Free energy of the hard-core lattice gas on the square lattice

The infinite square lattice has a site at each integer (x,y). Bonds join sites that differ by (1,0) or (0,1). Each site holds n = 0 or 1 particles. The Boltzmann weight has a factor (1 − nᵢnⱼ) for each bond and 3^nᵢ for each site. Bound κ = lim Z^(1/N), where Z sums these weights on a rectangle of N sites with free boundaries. The free energy per site is −kT ln κ.

Bounds are rounded outwards (lower ones down, upper ones up). Gaps and percentages come from the printed numbers.

Let λₙ and μₙ be the growth factors of Z per row on an open strip and on a cylinder, with rows of n sites. Building Z column by column instead uses a matrix S that is symmetric, because the weights are mirror symmetric. Rayleigh's principle for S, with half of a strip as trial vector, gives κ^(n−m) ≥ λₙ/λₘ for odd m < n, and tr Sⁿ gives κⁿ ≤ μₙ for even n (Calkin–Wilf).

Each growth factor is the top eigenvalue of a transfer matrix T. Rows equivalent under spatial symmetry form one class. Entry (i, j) sums the weights of all rows of class j that can follow one of class i. Rows that are forbidden, or that nothing can follow, are left out.

Strip of 1, on 0, 1: T = [1 3; 1 0], so λ₁ = (1 + √13)/2 ≈ 2.3028.
Strip of 2, on 00, 01: T = [1 6; 1 3], so λ₂ = 2 + √7 ≈ 4.6458. Closing it changes nothing, so μ₂ = λ₂.
Strip of 3, on 000, 001, 010, 101: T = [1 6 3 9; 1 3 3 0; 1 6 0 9; 1 0 3 0] maps (43, 22, 33, 15) to (409, 208, 310, 142), so 310/33 ≤ λ₃ ≤ 409/43. Numerically, λ₃ ≈ 9.4479.
Cylinder of 3, on 000, 001: T = [1 9; 1 6], so μ₃ = (7 + √61)/2 ≈ 7.4051.
Strip of 4, on 0000, 0001, 0010, 0101, 1001: T = [1 6 6 18 9; 1 3 6 9 0; 1 6 3 9 9; 1 3 3 9 0; 1 0 6 0 0] maps (19, 11, 13, 9, 5) to (370, 211, 250, 172, 97), so 172/9 ≤ λ₄ ≤ 370/19. Numerically, λ₄ ≈ 19.209.
Cylinder of 4, on 0000, 0001, 0101: T = [1 12 18; 1 9 9; 1 6 9] has the characteristic factor x³ − 19x² + 15x + 27, so μ₄ ≈ 18.088.
Strip of 5, on 00000, 00001, 00010, 00100, 00101, 01001, 01010, 10001, 10101: T = [1 6 6 3 18 18 9 9 27; 1 3 6 3 9 9 9 0 0; 1 6 3 3 18 9 0 9 27; 1 6 6 0 0 18 9 9 0; 1 3 6 0 0 9 9 0 0; 1 3 3 3 9 9 0 0 0; 1 6 0 3 18 0 0 9 27; 1 0 6 3 0 0 9 0 0; 1 0 6 0 0 0 9 0 0] maps (15, 8, 11, 9, 6, 5, 9, 5, 4) to (588, 312, 429, 345, 231, 198, 351, 189, 162), so 189/5 ≤ λ₅ ≤ 162/4. Numerically, λ₅ ≈ 39.062.
Strip of 6, on 000000, 000001, 000010, 000100, 000101, 001001, 001010, 010001, 010010, 010101, 100001, 100101: T = [1 6 6 6 18 18 18 18 9 54 9 54; 1 3 6 6 9 9 18 9 9 27 0 0; 1 6 3 6 18 18 9 9 0 27 9 54; 1 6 6 3 9 9 9 18 9 27 9 27; 1 3 6 3 9 0 9 9 9 27 0 0; 1 3 6 3 0 9 9 9 9 0 0 0; 1 6 3 3 9 9 9 9 0 27 9 27; 1 3 3 6 9 9 9 9 0 27 0 0; 1 6 0 6 18 18 0 0 0 0 9 54; 1 3 3 3 9 0 9 9 0 27 0 0; 1 0 6 6 0 0 18 0 9 0 0 0; 1 0 6 3 0 0 9 0 9 0 0 0] maps (50, 28, 35, 32, 22, 15, 26, 21, 22, 18, 14, 10) to (3968, 2210, 2756, 2549, 1745, 1196, 2057, 1673, 1742, 1442, 1118, 788), so 2756/35 ≤ λ₆ ≤ 1442/18. Numerically, λ₆ ≈ 79.437.
Cylinder of 6, on 000000, 000001, 000101, 001001, 010101: T = [1 18 54 27 54; 1 15 36 18 27; 1 12 27 9 27; 1 12 18 18 0; 1 9 27 0 27] maps (31, 20, 16, 10, 14) to (2281, 1465, 1171, 739, 1021), so 1021/14 ≤ μ₆ ≤ 739/10. Numerically, μ₆ ≈ 73.189.
Cylinder of 8, on 00000000, 00000001, 00000101, 00001001, 00010001, 00010101, 00100101, 01010101: T = [1 24 72 72 36 216 216 162; 1 21 54 54 27 135 135 81; 1 18 45 36 18 108 81 81; 1 18 36 45 18 54 108 0; 1 18 36 36 27 108 54 81; 1 15 36 18 18 108 27 81; 1 15 27 36 9 27 81 0; 1 12 36 0 18 108 0 81] maps (37, 24, 19, 13, 18, 16, 9, 14) to (11233, 7264, 5707, 3898, 5455, 4744, 2701, 4195), so 4744/16 ≤ μ₈ ≤ 11233/37. Numerically, μ₈ ≈ 299.32.

Each eigenvalue lies between a Rayleigh quotient and the largest ratio (Tv)ᵢ/vᵢ of a positive vector (Collatz–Wielandt), and what follows uses those enclosures unrounded, or the exact values. The table skips some odd n, takes the best m, and gives the least gap so far in ln κ over the estimated entropy, Δ ≈ 0.34 per site.
n | m | κ ≥ | κ ≤ | gap/Δ | time
2 | 1 | 2.0174 | 2.1555 | 19% | <0.01 s
3 | 1 | 2.0255 | – | 18% | <0.01 s
4 | 3 | 2.0331 | 2.0623 | 4.2% | <0.01 s
5 | 3 | 2.0333 | – | 4.2% | <0.01 s
6 | 5 | 2.0336 | 2.0453 | 1.7% | <0.01 s
8 | 7 | 2.0337 | 2.0395 | 0.84% | <0.01 s
10 | 9 | 2.0338 | 2.0370 | 0.46% | <0.01 s
12 | 11 | 2.0338 | 2.0357 | 0.27% | 0.04 s
14 | 13 | 2.0338 | 2.0351 | 0.19% | 0.1 s
16 | 15 | 2.03386 | 2.03460 | 0.11% | 0.7 s

Parity matters here: μ₃^(1/3) = 1.949 is below κ.

Altogether 0.70993 ≤ ln κ ≤ 0.71030. Averaging each interaction independently, like Pauling, gives κ ≈ 4 × (7/16)² = 0.76563, whose logarithm lies 287% of Δ below the lower bound.